⁸⁵Mo in the p1/2–g9/2 shell model with a Gaussian force

⁸⁵Mo is modelled as four protons and five neutrons outside an inert ⁷⁶Sr core, in the finite basis of the orbits 1p1/2 and 0g9/2 at ε = 0 and 0.9 MeV. They interact only through the force v exp(−r₁₂²/b²), for oscillator orbitals of length b, with v = −30, −30, 0 and 0 MeV in triplet-even, singlet-even, triplet-odd and singlet-odd states. Bound the ground-state energy E, the lowest of 23,436 levels.

After allowing for any numerical error, bounds are rounded outwards (lower ones down, upper ones up). Gaps come from the printed numbers.

Diagonal elements of the interaction V, in MeV:
p1/2–p1/2, J = 0, 1: −0.92, −1.40
p1/2–g9/2, J = 4, 5: −1.11, −0.77 (T = 0) and −0.05, −0.56 (T = 1)
g9/2–g9/2, J = 0…9: −1.67, −1.04, −0.81, −0.75, −0.41, −0.59, −0.25, −0.67, −0.19, −1.69
Between J = 0 pairs in p1/2, g9/2, V ≈ [−0.92, −0.49; −0.49, −1.67].

Average over all determinants of protons (p1/2)² (g9/2)², neutrons (p1/2)² (g9/2)³. Pair counts times means of the unrounded V, isospin 0 then 1, are 3·(−1.4018) + 3·(−0.9219) for p1/2–p1/2, 5·(−0.9235) + 15·(−0.3328) for p1/2–g9/2 and 3.3·(−1.0360) + 6.7·(−0.3516) for g9/2–g9/2. With Σε = 4.5, this centroid gives E ≤ −17.85.

H is the sum over 36 pairs of V + (ε₁ + ε₂)/8, whose lowest eigenvalues, with their (J, T), are at least −1.734 (0⁺, 1), −1.510 (1⁺, 0), −1.466 (9⁺, 0) and −1.000 (4⁻, 0). So E ≥ 36·(−1.734) ≥ −62.43. By Sasaki's bound one pair state holds at most (9 − 1)/2 = 4 pairs, so filling the multiplets gives E ≥ 12·(−1.734) + 12·(−1.510) + 12·(−1.466) ≥ −56.52.

Minimizing ⟨H⟩ over two-body density matrices that obey necessary conditions gives a lower bound. Coupled to good angular momentum, the matrix has 18 entries, with ⟨T²⟩ ≥ 3/4. D, Q and G require ⟨O†O⟩ ≥ 0 for O = aa, a†a† and a†a, and T1 and T2 require ⟨O†O + OO†⟩ ≥ 0 for a†a†a† and a†a†a, in blocks labelled by the rank, parity and isospin of O. Where a row's optimum clearly violates a block not yet imposed, one is named.
conditions | blocks, largest size | E ≥ | gap | violated eigenvalue | time
D | 14, 2 | −62.41 | 976% | G(1⁺, 0): −4.2 | 20 ms
DQ | 28, 2 | −62.32 | 974% | G(1⁺, 0): −3.5 | 30 ms
DG | 38, 2 | −24.40 | 58% | Q(1⁺, 0): −0.10 | 40 ms
DQG | 52, 2 | −24.39 | 58% | T2(3/2⁻, 1/2): −0.17 | 50 ms
+T1 | 93, 5 | −24.39 | 58% | T2(3/2⁻, 1/2): −0.17 | 0.1 s
+T2 | 140, 16 | −23.29 | 31% | – | 0.2 s
From above, Hartree–Fock (80 ms) gives −21.26 and diagonalization in the better parity sector (11,700 states, 0.5 s) gives −21.99. So −23.29 ≤ E ≤ −21.99 MeV, with the lower bound from the +T2 row, whose own certificate isn't printed. Gaps to that upper bound are shares of 4.14 MeV, the trial state's gain below the centroid.

In the trial state, the DQG certificate's squares make up its gap of 2.40 MeV (G 86%, D 13%, Q 1%). Of its 24 G blocks, these matter most. Listed, from unrounded values, are the lowest eigenvalue at the DQ optimum, the MeV lost if the block is dropped, its squares' value in the trial state, and the main transitions in its leading square.
block | eigenvalue | loss | value | transitions
(1⁺, 1) | −0.83 | 3.3 | 0.78 | 85% g9/2→g9/2, 15% p1/2→p1/2
(1⁺, 0) | −3.50 | 1.8 | 0.17 | 73% g9/2→g9/2, 27% p1/2→p1/2
(3⁺, 0) | −2.45 | 1.0 | 0.41 | 100% g9/2→g9/2
(5⁻, 0) | −2.92 | 1.0 | 0.24 | 88% g9/2→p1/2, 12% p1/2→g9/2
(0⁺, 1) | 1.28 | 0.35 | 0.05 | 56% p1/2→p1/2, 44% g9/2→g9/2
(7⁺, 0) | −2.45 | 0.15 | 0.32 | 100% g9/2→g9/2
(5⁺, 0) | −2.45 | 0.041 | 0.10 | 100% g9/2→g9/2

The orbits' occupations (uncertified), and the number of pairs in the fullest J = 0 isotriplet, with I the total spin:
optimum | p1/2 | g9/2 | pairs | ⟨I²⟩
DQ | 2.00 | 7.00 | 36.00 | −1223.3
DQG | 3.21 | 5.79 | 2.93 | 0.0
+T1 | 3.21 | 5.79 | 2.93 | 0.0
+T2 | 3.75 | 5.25 | 3.04 | 0.8
Hartree–Fock | 4.00 | 5.00 | 3.00 | 33.0
diagonalization | 3.85 | 5.15 | 2.95 | 24.8

With ⟨H⟩ ≤ −21.99 added, the last rung proves that the lowest state has, on average, 2.10 to 4.00 nucleons in p1/2 and 4.99 to 6.90 in g9/2.